Three strictly correlated electrons in a row of two model atoms

On a continuous line, the density ρ is a sum of normalized peaks, with weights 2 for exp(−|x|) and 1 for exp(−|x − 2|). Pairs at distance d repel with w = 1/d. V is the least mean repulsion of any plan, a joint distribution of the three positions with density ρ.

Bounds on the repulsion are rounded outwards (lower ones down, upper ones up), but the terms of a sum to the nearest. Gaps come from the printed numbers.

Let N(x) be the mean number to the left of x. For falling, convex w, Seidl's plan is optimal (Colombo, De Pascale and Di Marino): draw t uniformly from (0, 1), and put the electrons where N(x) = t, t + 1 and t + 2. It keeps the count in every interval as steady as whole numbers allow. Here the electrons' territories meet at x = −0.07 and 1.35.

To bound its energy, cut t into K equal slices. Since w is convex, a pair's mean repulsion in a slice is at least w at its mean distance (Jensen), and at most the chord of w there, drawn across all distances that the positions' ranges allow (w at the least, if they are unbounded). For K = 5, with the chords from unrounded positions:
t | ranges of the positions | mean positions | repulsion ≥ | ≤
0 to 0.2 | −∞ to −1.67, −0.07 to 0.13, 1.35 to 1.72 | −2.675, 0.032, 1.537 | 0.3694 + 0.2374 + 0.6645 ≥ 1.271 | 1.642
0.2 to 0.4 | −1.67 to −0.98, 0.13 to 0.36, 1.72 to 2.06 | −1.289, 0.242, 1.893 | 0.6532 + 0.3143 + 0.6057 ≥ 1.573 | 1.661
0.4 to 0.6 | −0.98 to −0.58, 0.36 to 0.64, 2.06 to 2.46 | −0.765, 0.495, 2.246 | 0.7937 + 0.3321 + 0.5711 ≥ 1.696 | 1.786
0.6 to 0.8 | −0.58 to −0.29, 0.64 to 0.97, 2.46 to 3.16 | −0.426, 0.800, 2.770 | 0.8157 + 0.3129 + 0.5076 ≥ 1.636 | 1.734
0.8 to 1 | −0.29 to −0.07, 0.97 to 1.35, 3.16 to ∞ | −0.17, 1.16, 4.16 | 0.7519 + 0.2309 + 0.3333 ≥ 1.316 | 1.656

Averaging over the slices, with the last upper bound standing for V in gap/V:
K | V ≥ | V ≤ | gap/V | time
1 | 1.40 | no bound | – | <0.01 s
2 | 1.45 | 2.73 | 84% | <0.01 s
5 | 1.4984 | 1.6958 | 13% | 0.02 s
20 | 1.5132 | 1.5314 | 1.2% | 0.05 s
100 | 1.51500 | 1.51655 | 0.10% | 0.2 s
500 | 1.515168 | 1.515335 | 0.011% | 1 s

The dual certificate is the Kantorovich potential u, whose slope at x is the leftward force from the other electrons when one is at x. With u(−∞) = 0, uncertified and from unrounded positions:
x | ρ | N(x) | the others | u′ | u
−4 | 0.020 | 0.020 | 0.0, 1.4 | 0.10 | 0.44
−3 | 0.053 | 0.053 | 0.0, 1.4 | 0.16 | 0.57
−2 | 0.14 | 0.144 | 0.1, 1.6 | 0.31 | 0.79
−1 | 0.39 | 0.393 | 0.4, 2.0 | 0.66 | 1.25
0 | 1.1 | 1.068 | −2.8, 1.5 | 0.33 | 1.95
1 | 0.55 | 1.816 | −0.3, 3.2 | −0.42 | 1.73
2 | 0.64 | 2.365 | −1.1, 0.3 | −0.46 | 1.26
3 | 0.23 | 2.766 | −0.3, 0.9 | −0.32 | 0.86
4 | 0.086 | 2.914 | −0.2, 1.2 | −0.18 | 0.61
5 | 0.032 | 2.968 | −0.1, 1.3 | −0.11 | 0.47
6 | 0.012 | 2.988 | −0.1, 1.3 | −0.07 | 0.38

Moving the peaks, with their shapes fixed (K = 200):
centres | V ≥ | V ≤
0, 1 | 1.86609 | 1.86674
0, 1.5 | 1.68315 | 1.68377
0, 3 | 1.25676 | 1.25728
0, 4 | 1.08824 | 1.08872